Slowest relaxation of a stirred mixture of 4 species

N particles react by
2A ⇌ A + B, k = 1 forward, 3 back
A + C ⇌ B + C, k = 1 forward, 3 back
A + D ⇌ B + D, k = 1 forward, 3 back
at rates k·nn′/N, or k·n(n − 1)/N for like reactants. Bound the master equation's least nonzero decay rate Δ, over all compositions, as N → ∞.

All bounds are rounded outwards (lower ones down, upper ones up). The percentage width comes from the printed bounds.

Write dp/dt = −Hp/N. Detailed balance holds at A:B:C:D = 3:1:1:1, so H is similar to a sum of positive terms hᵢⱼ, one for each pair of particles. It conserves n(C) and n(D). Two particles: H = [[2,−3], [−2,3]] on AA,AB; H = [[1,−3], [−1,3]] on AC,BC; H = [[1,−3], [−1,3]] on AD,BD; and H = 0 on any other pair. So a pair term has norm 5.

Upper bounds. The fractions obey a′ = −a² + 3ab − ac − ad + 3bc + 3bd, b′ = a² − 3ab + ac + ad − 3bc − 3bd, c′ = 0, d′ = 0. Near an equilibrium, linear observables are eigenfunctions up to an error of order 1/√N, so each nonzero eigenvalue x of the linearized dynamics is at least Δ. Among the species present, its matrix is minus the Jacobian. For absent species it is instead minus the rate matrix of one such particle in that background, which counts as lost when a reaction leaves two of them. A search for equilibria with low x gave these examples. By composition A:B:C:D,
0:1:0:0 has [[3,0,0,0], [0,0,0,0], [0,0,3,0], [0,0,0,3]], x(x − 3)³ = 0, so Δ ≤ 3.
3:1:0:0 has [[3,−9,0,0], [−3,9,0,0], [0,0,0,0], [0,0,0,0]]/4, x³(x − 3) = 0, so Δ ≤ 3.
18:6:1:0 has [[19,−57,0,0], [−19,57,0,0], [0,0,0,0], [0,0,0,0]]/25, x³(25x − 76) = 0, so Δ ≤ 76/25.
18:6:0:1 has [[19,−57,0,0], [−19,57,0,0], [0,0,0,0], [0,0,0,0]]/25, x³(25x − 76) = 0, so Δ ≤ 76/25.
18:6:1:1 has [[10,−30,0,0], [−10,30,0,0], [0,0,0,0], [0,0,0,0]]/13, x³(13x − 40) = 0, so Δ ≤ 40/13.
3:1:1:1 has [[5,−15,0,0], [−5,15,0,0], [0,0,0,0], [0,0,0,0]]/6, x³(3x − 10) = 0, so Δ ≤ 10/3.

Lower bounds. H² sums products of pair terms that coincide (≥ 0), share one particle (T) or are disjoint (R ≥ 0). If T + tR ≥ κH for n particles and some fixed t, averaging over the n-subsets of N particles gives T + tR(n − 3)/(N − 3) ≥ κH(N − 2)/(n − 2). For large N the left side is at most H², so Δ ≥ κ/(n − 2). For n = 3, κ is the least generalized eigenvalue away from the zero mode. On the classes of connected states on which H acts, leaving out repeated spectra:
AAA,AAB,ABB: H = [[6,−6,0], [−6,8,−6], [0,−2,6]], T = [[42,−54,36], [−54,72,−54], [12,−18,18]], (κ − 1)(κ − 9) = 0, κ = 1
AAC,ABC,BBC: H = [[4,−6,0], [−4,7,−6], [0,−1,6]], T = [[22,−39,36], [−26,48,−54], [4,−9,18]], (2κ − 3)(κ − 7) = 0, κ = 3/2
ACC,BCC: H = [[2,−6], [−2,6]], T = [[8,−24], [−8,24]], κ = 4
So Δ ≥ 1.
For n = 4, t = 1, κ is the least generalized eigenvalue away from the zero mode. On the classes of connected states on which H acts, leaving out repeated spectra:
AAAA,AAAB,AABB,ABBB: H = [[12,−9,0,0], [−12,15,−12,0], [0,−6,14,−9], [0,0,−2,9]], T + R = [[192,−198,108,0], [−264,330,−288,108], [72,−144,216,−162], [0,12,−36,54]], (κ − 10)(κ² − 25κ + 54) = 0, κ = (25 − √409)/2
AAAC,AABC,ABBC,BBBC: H = [[9,−9,0,0], [−9,13,−12,0], [0,−4,13,−9], [0,0,−1,9]], T + R = [[120,−156,108,0], [−156,238,−258,108], [36,−86,168,−162], [0,4,−18,54]], 6κ³ − 185κ² + 1526κ − 3264 = 0, κ = 3.355
AACC,ABCC,BBCC: H = [[6,−9,0], [−6,11,−12], [0,−2,12]], T + R = [[64,−114,108], [−76,152,−228], [12,−38,120]], 3κ² − 62κ + 266 = 0, κ = (31 − √163)/3
ACCC,BCCC: H = [[3,−9], [−3,9]], T + R = [[24,−72], [−24,72]], κ = 8
So Δ ≥ 1.19.

Lower bounds on Δ as n grows. Knabe's version uses only the n-particle gap ε and the pair term's norm, and the other columns are κ/(n − 2):
n | largest matrix | gap ε of H ≥ | Knabe (ε − 5)/(n − 2) | t = 0 | t = 1 | t = 100 | seconds
3 | 3 | 5.627 | 0.627 | 1 | 1 | 1 | 0.05
4 | 4 | 7.388 | 1.194 | 1 | 1.194 | 1.77 | 0.07
5 | 5 | 9.151 | 1.38 | 1 | 1.38 | 2.30 | 0.1
7 | 7 | 13.71 | 1.742 | 1 | 1.743 | 2.80 | 0.2
10 | 10 | 22.61 | 2.20 | 1 | 2.20 | 2.969 | 0.4
15 | 15 | 39.09 | 2.62 | 1 | 2.62 | 2.9957 | 0.8
25 | 25 | 69.72 | 2.81 | 1 | 2.81 | 2.9981 | 3

So 2.9981 ≤ Δ ≤ 3, a width of 0.063% of the upper bound. A worst state (uncertified) at n = 25, t = 100 has mean composition 39:61:≈0:≈0%, against 75:25:0:0% for the nearest tied best equilibrium above.